Partition function of an Ising ferromagnet on a random cubic graph

Spins σ = ±1 on sites a to j have H = −ΣJσσ′ over 15 bonds.
J = 1: ac, ad, ae, bh, de, eh, fg, hj
J = 2: bg, fi
J = 3: bj, cf, ci, di, gj
Bound ln Z at kT = 4.

Bounds are rounded outwards (lower ones down, upper ones up), and the gaps between them come from the printed numbers.

As a trial state, keep only the tree ad, bj, cf, ci, de, di, fg, gj, hj. Correlations multiply along it, with t₁ = tanh(1/4) = 0.2449, t₂ = tanh(1/2) = 0.4621 and t₃ = tanh(3/4) = 0.6351, so the other bonds' J⟨σσ⟩ are: ac via di, t₁t₃²; ae via d, t₁²; bg via j, 2t₃²; bh via j, t₁t₃; eh via dicfgj, t₁³t₃⁴; fi via c, 2t₃². Gibbs–Bogoliubov adds (t₁² + t₁t₃ + 4t₃² + t₁t₃² + t₁³t₃⁴)/T to 10 ln 2 + 4 ln cosh(1/4) + 5 ln cosh(3/4), so ln Z ≥ 8.829. Retuning the tree's correlations gives 9.030, with bj moving most, to 0.85.

If a random tree contains each bond with probability ρ, then H is the mean of tree models with couplings J/ρ, and convexity bounds ln Z from above. With the two trees
ad, ae, bg, bj, ci, di, eh, fi, hj
ac, bh, bj, cf, ci, de, di, fg, gj
equally likely, ln Z ≤ 10 ln 2 + 4 ln cosh(1/2) + ln cosh(1) + 3 ln cosh(3/4) + ln cosh(3/2) ≤ 9.476. Weighting all spanning trees by Π|J| makes ρ = |J| times the effective resistance: it runs from about 0.47 on ad to about 0.81 on di. The unrounded values give 9.531.

Any n sites can hold Σρ ≤ n − 1, and within that limit the best ρ evens out |J|/ρ. Taking the densest part each time, and then contracting it, gives cf, ci, fi, with Σ|J| = 8 for two tree bonds; then bg, bj, gj, with Σ|J| = 8 for two tree bonds; then di, with Σ|J| = 3 for one tree bond; then the rest, with Σ|J| = 8 for four tree bonds. So ln Z ≤ 10 ln 2 + 4 ln cosh(1) + ln cosh(3/4) + 4 ln cosh(1/2) ≤ 9.406, whatever the signs.

Splitting Z by the relative signs of some spins merges them into one, which feels the sum of their fields. Each line bounds one branch's ln Z with its own best ρ, after any constant ΣJσσ′/T among the merged spins.
c = d: field 2a + e + 3f + 6i; 9 ln 2 + ln cosh(3/2) + ln cosh(5/4) + 2 ln cosh(1) + 4 ln cosh(1/2) ≤ 9.078
c = −d: field −e + 3f; 9 ln 2 + 2 ln cosh(1) + ln cosh(3/4) + 2 ln cosh(1/2) + 2 ln cosh(3/8) + ln cosh(1/4) ≤ 7.773
c = d = a: field 2e + 3f + 6i; 1/2 + 8 ln 2 + ln cosh(3/2) + ln cosh(5/4) + 2 ln cosh(1) + 3 ln cosh(1/2) ≤ 8.7643
c = d = −a: field 3f + 6i; −1/2 + 8 ln 2 + ln cosh(3/2) + ln cosh(5/4) + 2 ln cosh(1) + ln cosh(1/2) + 2 ln cosh(1/4) ≤ 7.5859
c = −d = a: field 3f; 8 ln 2 + 2 ln cosh(1) + ln cosh(3/4) + 2 ln cosh(1/2) + 2 ln cosh(1/4) ≤ 6.9731
c = −d = −a: field −2e + 3f; 8 ln 2 + 2 ln cosh(1) + ln cosh(3/4) + 4 ln cosh(1/2) ≤ 7.1515
c = d = a = i: field 2e + 5f; 2 + 7 ln 2 + ln cosh(5/4) + 2 ln cosh(1) + 3 ln cosh(1/2) ≤ 8.7157
c = d = a = −i: field 2e + f; −1 + 7 ln 2 + 2 ln cosh(1) + 2 ln cosh(1/2) + 2 ln cosh(3/8) ≤ 5.0973
c = d = −a = i: field 5f; 1 + 7 ln 2 + ln cosh(5/4) + 2 ln cosh(1) + ln cosh(1/2) + 2 ln cosh(1/4) ≤ 7.5374
c = d = −a = −i: field f; −2 + 7 ln 2 + 2 ln cosh(1) + ln cosh(1/2) + 3 ln cosh(1/4) ≤ 3.9325
c = −d = a = i: field 5f; 7 ln 2 + ln cosh(5/4) + 2 ln cosh(1) + ln cosh(1/2) + 2 ln cosh(1/4) ≤ 6.5374
c = −d = a = −i: field f; 7 ln 2 + 2 ln cosh(1) + ln cosh(1/2) + 3 ln cosh(1/4) ≤ 5.9325
c = −d = −a = i: field −2e + 5f; 7 ln 2 + ln cosh(5/4) + 2 ln cosh(1) + 3 ln cosh(1/2) ≤ 6.7157
c = −d = −a = −i: field −2e + f; 7 ln 2 + 2 ln cosh(1) + 2 ln cosh(1/2) + 2 ln cosh(3/8) ≤ 6.0973
The table sums Z over these branches and those of further splits, giving each its own retuned tree for the lower bound. The spins are picked greedily for the upper bound, in an untimed search. Gaps are relative to ln Z − 10 ln 2, which by enumeration is 2.222.
spins merged | ln Z ≥ | ln Z ≤ | gap | time
cd | 9.074 | 9.318 | 11% | 0.07 s
cda | 9.099 | 9.280 | 8.1% | 0.1 s
cdai | 9.103 | 9.262 | 7.2% | 0.2 s
cdaif | 9.104 | 9.263 | 7.2% | 0.4 s
cdaife | 9.100 | 9.280 | 8.1% | 0.8 s
cdaifeb | 9.128 | 9.219 | 4.1% | 0.9 s

Of four rings of 3 bonds, none is frustrated; of two rings of 4 bonds, none is frustrated. Enumeration gives the levels −27 (×2), −23 (×2), −21 (×10), −19 (×6), … and ln Z = 9.153. Bethe's choice ρ = 1 gives 8.710, which the bounds already show to be too low. At other temperatures, without branching, ln Z is bounded as follows.
T | tree ≥ | exact | reweighted ≤
16 | 7.03 | 7.06 | 7.11
8 | 7.40 | 7.47 | 7.61
2 | 14.53 | 14.62 | 14.83
1 | 27.71 | 27.72 | 27.77